Building the Kantorovich potential of three electrons on 6 sites of a square lattice

A finite lattice model has three electrons, at most one per site. The sites are A (1,0), B (0,2), C (1,2), D (2,2), E (0,3), F (2,3). The Coulomb pair energy 100/r is rounded to w = 100, 71, 50, 45, 32 at squared distances r² = 1, 2, 4, 5, 10. The mean occupations are ρ = A 0.3, B 0.3, C 0.6, D 0.9, E 0.3, F 0.6. A plan is a mixture of configurations (lists of occupied sites) with these means, and V is the least mean repulsion of any plan. No quantum state with these occupations has less.

The pair energies are
   B   C   D   E   F
A 45  50  45  32  32
B    100  50 100  45
C        100  71  71
D             45 100
E                 50

Given any potential u on the sites, call a configuration's repulsion minus its sum of u its net energy. If c is the lowest of the 20 net energies, averaging gives V ≥ c + Σ u_i ρ_i. Start from the Fermi–Amaldi potential, 2/3 of Σ_{j≠i} w_ij ρ_j, rounded: u = A 75, B 117, C 133, D 108, E 102, F 114. The lowest is ABF, with c = 122 − 75 − 117 − 114 = −184, so V ≥ −184 + 333.6 = 149.6.

If every lowest configuration has at most k electrons in a set S, but ρ(S) > k, raising u on S by δ gains δ(ρ(S) − k), until a fuller configuration ties. Each step scans many sets for an S with a large gain. It lists the configurations that are lowest, then one that ties with them soonest and its present net energy.
1. S = BCDE has ρ = 2.1 but gets 1 from ABF. ADE has 2 there, at 122 − 75 − 108 − 102 = −163, so δ = 21. Now u = (75, 138, 154, 129, 123, 114), c = −205, V ≥ 172.7.
2. S = DF has ρ = 1.5 but gets 1 from ABF, ADE. BDF has 2 there, at 195 − 138 − 129 − 114 = −186, so δ = 19. Now u = (75, 138, 154, 148, 123, 133), c = −224, V ≥ 182.2.
3. S = CD has ρ = 1.5 but gets at most 1 from ABF, ADE, BDF. CDE has 2 there, at 216 − 154 − 148 − 123 = −209, so δ = 15. Now u = (75, 138, 169, 163, 123, 133), c = −239, V ≥ 189.7.
4. S = ACDF has ρ = 2.4 but gets 2 from ADE, BDF, CDE. ACF has 3 there, at 153 − 75 − 169 − 133 = −224, so δ = 15. Now u = (90, 138, 184, 178, 123, 148), c = −269, V ≥ 195.7.
5. S = CDF has ρ = 2.1 but gets at most 2 from ACF, ADE, BDF, CDE. CDF has 3 there, at 271 − 184 − 178 − 148 = −239, so δ = 30. Now u = (90, 138, 214, 208, 123, 178), c = −329, V ≥ 198.7.
6. S = AD has ρ = 1.2 but gets 1 from ACF, BDF, CDE, CDF. ACD has 2 there, at 195 − 90 − 214 − 208 = −317, so δ = 12. Now u = (102, 138, 214, 220, 123, 178), c = −341, V ≥ 201.1.
7. S = ADEF has ρ = 2.1 but gets 2 from ACD, ACF, BDF, CDE, CDF. DEF has 3 there, at 195 − 220 − 123 − 178 = −326, so δ = 15. Now u = (117, 138, 214, 235, 138, 193), c = −371, V ≥ 202.6.

The lowest configurations can now be mixed into ρ, and such a plan attains the bound:
probability | configuration | repulsion | sum of u
0.3 | BDF | 50 + 45 + 100 = 195 | 566
0.2 | ACD | 50 + 45 + 100 = 195 | 566
0.2 | CDE | 100 + 71 + 45 = 216 | 587
0.1 | ACF | 50 + 32 + 71 = 153 | 524
0.1 | CDF | 100 + 71 + 100 = 271 | 642
0.1 | DEF | 45 + 100 + 50 = 195 | 566
Hence V = 0.3·195 + 0.2·195 + 0.2·216 + 0.1·153 + 0.1·271 + 0.1·195 = 202.6, which is 47.33 below the mean field, Σ_{i<j} w_ij ρ_i ρ_j = 249.93. Relative to that 47.33, the gap was 112% initially, 43% after step 2, 15% after step 4 and 3.2% after step 6.

Other starting points would have given:
trial potential | u, rounded | lowest | V ≥ | gap
zero | 0, 0, 0, 0, 0, 0 | AEF | 114 | 187%
the Hartree potential Σ_{j≠i} w_ij ρ_j | 113, 176, 199, 162, 153, 171 | ABF | 162.4 | 85%
the potential of ρ less the one unit of charge nearest the site (its own first) | 78, 106, 159, 152, 94, 131 | ACF | 179.2 | 49%